Weighted Anderson clusters for a spin-½ Heisenberg strip with five sites, one hexagon and one pendant spin per cell

Each cell n ∈ ℤ has spins aₙ, bₙ, cₙ, dₙ and fₙ of length ½ (ħ = 1), and

H = Σₙ [aₙ·bₙ + aₙ·dₙ + fₙ·aₙ₊₁ + bₙ·cₙ + bₙ·fₙ + dₙ·bₙ₊₁].

Bound the ground-state energy per cell, e, by sharing each coupling among its copies in a finite cluster, equally and then optimally.

Gaps and percentage ranges come from the printed, rounded bounds, and the ranges are rounded outwards (lower ends down, upper ends up).

If the translates of K add up to H, then e is at least K's lowest level. All bounds are verified and rounded outwards. On the consecutive sites d₁, f₁, a₂, b₂, c₂, d₂, f₂ (written d₁…f₂), equal shares give

K = a₂·b₂ + a₂·d₂ + f₁·a₂ + b₂·c₂ + b₂·f₂ + d₁·b₂.

The sectors of K begin at −2.4074 for total spin ½ (14 multiplets), −2.289 for 3/2 (14), −1.131 for 5/2 (6) and 1.5 for 7/2 (1). The lowest is a root of 4λ³ + 8λ² − 6λ − 5. So e ≥ −2.408.

On d₁…b₃, equal shares give

K = (1/2) (a₂·b₂ + a₃·b₃ + f₁·a₂ + f₂·a₃ + d₁·b₂ + d₂·b₃) + a₂·d₂ + b₂·c₂ + b₂·f₂.

The sectors of K begin at −2.509 for total spin ½ (42 multiplets), −2.388 for 3/2 (48), −1.737 for 5/2 (27), −0.495 for 7/2 (8) and 1.5 for 9/2 (1). So e ≥ −2.509.

The lowest multiplet has ⟨a₂·b₂⟩ = −0.16 and ⟨a₃·b₃⟩ = −0.47; ⟨f₁·a₂⟩ = −0.413 and ⟨f₂·a₃⟩ = −0.441; ⟨d₁·b₂⟩ = −0.26 and ⟨d₂·b₃⟩ = −0.37. To first order, moving part of a positive coupling to a copy with a higher mean raises the level. Optimizing and rounding gives

K = a₂·b₂ + a₂·d₂ + 0.9 f₁·a₂ + 0.1 f₂·a₃ + b₂·c₂ + b₂·f₂ + 0.9 d₁·b₂ + 0.1 d₂·b₃.

The sectors of K begin at −2.380 for total spin ½, −2.326 for 3/2, −2.175 for 5/2, −1.068 for 7/2 and 1.5 for 9/2. So e ≥ −2.380. This cluster's −2.377 in the table below uses the shares before rounding.

Matrix-product states of bond dimension χ give e ≤ −1.978 (χ = 2), −2.220 (χ = 4), −2.245 (χ = 8), −2.254 (χ = 16), −2.256 (χ = 32) and −2.257 (χ = 48). For 12 of the 31 clusters tried, picked by their results, the table has the lower bound with equal shares, that level's total spin, and the bound with optimized shares. A gap is the distance to −2.257 as a fraction of |e| ≈ 2.257.

cluster | spins | states | equal shares | total spin | gap | optimized | gap | time
d₁…f₂ | 7 | 128 | −2.408 | ½ | 6.7% | −2.408 | 6.7% | 0.02 s
a₁…c₂ | 8 | 256 | −2.680 | 0 | 19% | −2.680 | 19% | 0.02 s
b₁…d₂ | 8 | 256 | −2.639 | 0 | 17% | −2.634 | 17% | 0.03 s
c₁…f₂ | 8 | 256 | −2.408 | degenerate | 6.7% | −2.408 | 6.7% | 0.01 s
d₁…a₃ | 8 | 256 | −2.479 | 0 | 9.8% | −2.406 | 6.6% | 0.03 s
f₁…b₃ | 8 | 256 | −2.683 | 0 | 19% | −2.670 | 18% | 0.03 s
d₁…b₃ | 9 | 512 | −2.509 | ½ | 11% | −2.377 | 5.3% | 0.06 s
a₁…f₂ | 10 | 1024 | −2.483 | 0 | 10% | −2.377 | 5.3% | 0.1 s
d₁…d₃ | 11 | 2048 | −2.425 | ½ | 7.4% | −2.338 | 3.6% | 0.2 s
d₁…f₃ | 12 | 4096 | −2.350 | 0 | 4.1% | −2.328 | 3.1% | 0.3 s
d₁…a₄ | 13 | 8192 | −2.382 | ½ | 5.5% | −2.315 | 2.6% | 0.5 s
d₁…b₄ | 14 | 16384 | −2.424 | 0 | 7.4% | −2.312 | 2.4% | 1 s

So −2.312 ≤ e ≤ −2.257. The lower bound comes from the row d₁…b₄, by a separate certificate that is not printed. The cluster a₁…c₂, which cuts f₀·a₁, d₀·b₁ on the left and a₂·d₂, b₂·f₂ on the right, leaves an optimized gap of 0.423, which is 2.8 times the 0.149 of d₁…a₃, which cuts a₁·d₁, b₁·f₁ on the left and a₃·b₃, a₃·d₃, d₂·b₃ on the right.

On d₁…b₄, the rounded shares below, listed from left to right, prove e ≥ −2.315. This cluster's −2.312 in the table above uses the shares before rounding. At the optimum, some state of the lowest level gives all copies of a term one mean. The means are uncertified.

term | copies' means at equal shares | new shares | common mean at the optimum | trial state
aₙ·bₙ | −0.20, −0.21, −0.44 | 0.42, 0.6, −0.02 | −0.250 | −0.257
aₙ·dₙ | −0.54, −0.49 | 0.53, 0.47 | −0.453 | −0.440
fₙ·aₙ₊₁ | −0.41, −0.39, −0.48 | 0.36, 0.61, 0.03 | −0.454 | −0.440
bₙ·cₙ | −0.49, −0.52 | 0.41, 0.59 | −0.449 | −0.468
bₙ·fₙ | −0.37, −0.36 | 0.51, 0.49 | −0.355 | −0.327
dₙ·bₙ₊₁ | −0.34, −0.22, −0.42 | 0.31, 0.65, 0.04 | −0.350 | −0.326

The classical energy is −1.5, so fluctuations deepen it by 50.4 to 54.2%. Linear spin-wave theory gives −2.1923, above [−2.312, −2.257].

With coupling J on dₙ·bₙ₊₁, the cluster d₁…b₃ has these rounded best shares. The upper bounds use χ ≤ 16.

J | equal-share bound | shares of aₙ·bₙ | fₙ·aₙ₊₁ | dₙ·bₙ₊₁ | e ≥ | e ≤
0.25 | −2.338 | 1, 0 | 0.75, 0.25 | 0.25, 0 | −2.178 | −2.084
0.5 | −2.381 | 1, 0 | 0.9, 0.1 | 0.4, 0.1 | −2.223 | −2.124
1.5 | −2.691 | 1, 0 | 1, 0 | 1.25, 0.25 | −2.598 | −2.446
2 | −2.920 | 1, 0 | 0.9, 0.1 | 1.6, 0.4 | −2.848 | −2.690